The Hartree–Fock weight in isocyanogen, from energy moments

Isocyanogen, CNCN, is linear, in the order C–N–C′–N′ along z. It has C–N = 1.19 Å, N–C′ = 1.31 Å and C′–N′ = 1.16 Å. Ĥ is the Coulomb Hamiltonian of 8 electrons (18 more are frozen) in 9 orbitals: 8σ² 9σ² 2π⁴ of Hartree–Fock (RHF) in cc-pVDZ, and the span of their 5 most occupied MP2 natural virtuals. Its rounded integrals define a finite-basis problem, not the continuum one. Energies are in mEh, with totals counted from E(RHF) = −184.574 Eh. The Fock levels are 8σ −606 (92% on N′), 9σ −548 (94% on C), 2π −477 (45% on N′), 3π 181 (54% on C), 4π 409 (37% on C′) and 10σ 944. Percentages are uncertified weights of orbitals on atoms and, below, of vectors in excitations i → a of the RHF determinant (only the largest are listed).

ψ is the lowest of 1386 ¹A₁ states (in C₂v), with energy E₀. Bound w = |⟨Φ|ψ⟩|², for the RHF determinant Φ, from its Lanczos coefficients a_k (diagonal) and b_k, which encode its energy moments, and a sharp floor under the second level. Bounds are rounded outwards. Widths are taken from the printed bounds; other table entries, intermediate steps and diagnostics use unrounded values.

As exceptions, (V/D)², the share of the variance and the share of the slack come from the printed numbers.

The second ¹A₁ level (89% 2π → 3π), rounded down, is β = 250. A verified Cholesky factorization of Ĥ − β plus a rank-one term proves that only ψ lies below it (this step needs the whole matrix, and is not timed below). So w is Φ's whole weight below 250. These are the heaviest excitations in ψ, each with the norm V and mean energy D of its part of ĤΦ, and the first-order weight (V/D)² (all uncertified):
excitation | coupling V | energy D | (V/D)² | weight in ψ
2π² → 3π² | 169 | 1181 | 0.020 | 0.018
2π² → 4π² | 193 | 1479 | 0.017 | 0.011
9σ² → 3π² | 77 | 962 | 0.0064 | 0.010
9σ² → 3π 4π | 77 | 1511 | 0.0026 | 0.0068
2π² → 3π 4π | 113 | 1435 | 0.0062 | 0.0065

Their V² make up 53% of the variance, b₁² = 414.30². With a₁ = 0, Cantelli's inequality gives w ≥ 250²/(250² + 414.30²) ≈ 0.266. Next, a₂ = 1891.04, so the Ritz values are 945.52 ∓ √(945.52² + 414.30²) = −86.78 and 1977.82. As E₀ is below the first, averaging (Ĥ − 1977.82)² in Φ gives w ≤ (414.30² + 1977.82²)/2064.60² ≈ 0.958 (Gauss). For the other side, the pivots of the Lanczos matrix minus β start from d₁ = −250, with d₂ = 1891.04 − 250 + 414.30²/250 = 2327.6. Closing the chain with a* = β + b₂²/d₂ = 250 + 842.56²/2327.6 = 555.0 makes β an eigenvalue, with the levels −161.6, 250 and 2357.7 (Gauss–Radau) and the lowest eigenvector (1, −0.3901, 0.4587). No spectrum with these moments has less weight below β (Chebyshev–Markov–Stieltjes), so w ≥ 1/(1 + 0.3901² + 0.4587²) ≈ 0.733.

Repeating this for 9 steps (15 ms to find a_k and b_k), the lowest levels also enclose E₀ (Lehmann, Ritz). The last column uses the uncertified w = 0.92663:
k | a_k | b_k | d_k | a* | E₀ ≥ | E₀ ≤ | w ≥ | w ≤ | width/(1 − w)
1 | 0 | 414 | −250 | −437 | −686.6 | 0 | 0.266 | 1 | 10
2 | 1891 | 843 | 2328 | 555 | −161.7 | −86.7 | 0.733 | 0.958 | 3.1
3 | 2550 | 1260 | 1995 | 1046 | −117.3 | −99.6 | 0.867 | 0.941 | 1.0
4 | 2775 | 1111 | 1729 | 964 | −107.9 | −103.5 | 0.908 | 0.931 | 0.31
5 | 3398 | 1551 | 2434 | 1238 | −105.5 | −104.3 | 0.9210 | 0.9282 | 0.098
6 | 3475 | 1896 | 2237 | 1857 | −105.00 | −104.56 | 0.9241 | 0.9273 | 0.044
7 | 4920 | 1811 | 3064 | 1321 | −104.77 | −104.63 | 0.92585 | 0.92684 | 0.013
8 | 4032 | 1992 | 2711 | 1713 | −104.701 | −104.658 | 0.92634 | 0.92672 | 0.0052
9 | 4550 | 1936 | 2837 | 1572 | −104.680 | −104.665 | 0.92653 | 0.92667 | 0.0019

At k = 3, 81% of the slack is in the lower bound, whose spectrum puts 0.090 at 250. The true second level has no weight, and the heaviest excited levels have 0.014 at 689 (58% 9σ² → 3π²), 0.0055 at 1308 (34% 2π² → 4π²) and 0.0052 at 2280 (23% 8σ² → 10σ²), uncertified. Lowering β to 73 or −34 would leave w ≥ 0.724 or 0.311. Knowing E₀ = −104.67 would give Eckart's w ≥ 250/354.67 ≈ 0.704, and Gordon's w ≤ 1/(1 + (104.67/414.30)²) ≈ 0.941, and then [0.894, 0.931] at k = 2, [0.9179, 0.9274] at k = 3 and [0.9247, 0.9269] at k = 4.

Varying N–C′, with new orbitals each time:
N–C′ | b₁ | a₂ | b₂ | β | w ≥ (Cantelli) | w at k = 2 | w later | heaviest excitation
1.20 Å | 423 | 1904 | 871 | 205 | 0.190 | [0.670, 0.957] | [0.9164, 0.9214] at k = 6 | 2.5% 2π² → 3π²
1.31 Å | 414 | 1891 | 843 | 250 | 0.266 | [0.733, 0.958] | [0.9241, 0.9273] at k = 6 | 1.8% 2π² → 3π²
1.40 Å | 406 | 1869 | 817 | 281 | 0.323 | [0.770, 0.959] | [0.9281, 0.9305] at k = 6 | 1.5% 2π² → 3π²

So w rises at each step from 1.20 Å to 1.40 Å.